Delsarte–Yudin bounds for 44 axes on ℝP⁶ with the frame potential (1 − r²)⁶

N = 44 undirected axes in ℝ⁷ act as classical particles. Two at an angle θ have the distance r = sin θ. The energy E sums (1 − r²)⁶ over all 946 pairs, and E₀ is its minimum.

Bounds are rounded outwards (lower ones down, upper ones up). Gaps come from the printed bounds, and shares of the gap are rounded so that they add up.

With t = cos²θ, a pair has f(t) = t⁶. The zonal polynomials of ℝP⁶ are P₁ = (7t − 1)/6, P₂ = (33t² − 18t + 1)/16, P₃ = (143t³ − 143t² + 33t − 1)/32, P₄ = (4199t⁴ − 6188t³ + 2730t² − 364t + 7)/384, … By the addition theorem, each structure factor S_k = 1 + (1/22) Σ_pairs P_k(t) is a sum of squares. For h = Σ c_k P_k,
E = 968 c₀ − 22 h(1) + Σ_pairs (f − h) + 22 Σ_(k≥1) c_k S_k,
so E₀ ≥ 968 c₀ − 22 h(1) if h ≤ f and c₁, c₂, … ≥ 0.

Where should h touch f? The uniform moments are ⟨t^j⟩ = 1/7, 1/21, 5/231, … If S₁ to S_m vanished, a particle's 43 partners would have Σ t^j = 44⟨t^j⟩ − 1 = 37/7, 23/21, −1/21, … up to j = m. Rule m, the Gauss or Radau quadrature for these sums, puts w partners at each root t of a polynomial. As f's derivatives are nonnegative, its Hermite interpolant there is an h ≤ f. Each has c_k ≥ 0, and proves E₀ ≥ 22 Σ w f. The last column is the rule's own 1 + Σ w P_(m+1)(t), which no real configuration can make negative. All entries are calculated from the unrounded t and w.
m | polynomial | t (w) | f(t) | lower bound | S_(m+1)
1 | 301t − 37 | 0.123 (43) | 3.450×10⁻⁶ | 0.0032 | −0.92
2 | t(111t − 23) | 0 (17.49), 0.207 (25.51) | 0, 7.915×10⁻⁵ | 0.0444 | 1.2
At m = 3, 66t² + 27t − 5 has a root outside (0, 1). Rule 2 has S₄ = 1.4, S₅ = 0.44, S₆ = 1.4, S₇ = 0.88, S₈ = 0.97, and nothing negative up to k = 14, so by duality those degrees add nothing.

For an explicit h of degree 2, round the nodes to 0, 0.2, 0.2 (doubled where h is tangent). Calculated unrounded and shown to 7 decimals, f's divided differences are
order 0: 0, 0.000064, 0.000064
order 1: 0.00032, 0.00192
order 2: 0.008
h = 0.00032t + 0.008t(t − 0.2)
= −0.00128t + 0.008t²
= 0.0001981 + 0.0026431 P₁ + 0.0038788 P₂.
Here f − h = t(t − 0.2)² f⁽³⁾(ξ)/6 ≥ 0, h(1) = 0.00672 and E₀ ≥ 0.043.

The best of 1000 numerical descents has, numerically, 4 kinds of site (24 + 8 + 8 + 4), with t from 0 to 0.274. Its verified energy gives 0.0444 ≤ E₀ ≤ 0.0676. Relative to the upper bound, the gap is 95% at degree 1 and 34% at 2.

Of the remaining gap of 0.0232, Σ (f − h) supplies 84.5% (all shares are uncertified, and from unrounded values). Here the trial's pairs are assigned to the relaxed optimum's nearest shell in t:
r | partners, relaxed | partners, trial | share of gap
0.890 | 25.5 | 23.45 | 58.1%
1.000 | 17.5 | 19.55 | 26.4%
The S_k supply 15.5%. Forbidding P_k at degree 2 adds the last column to the relative gap. A 0 means zero within the solvers' tolerance.
k | c_k | relaxed S_k | trial S_k | share of gap | loss
1 | 0.00300 | 0 | 0.0024 | 0.7% | 66%
2 | 0.00447 | 0 | 0.035 | 14.8% | 61%

No slack term can exceed the gap, so a ground state has every r ≥ 0.67 (by interval bounds on the last f − h; the trial's least is 0.852) and S₁ ≤ 0.0232/(22c₁) ≤ 0.36.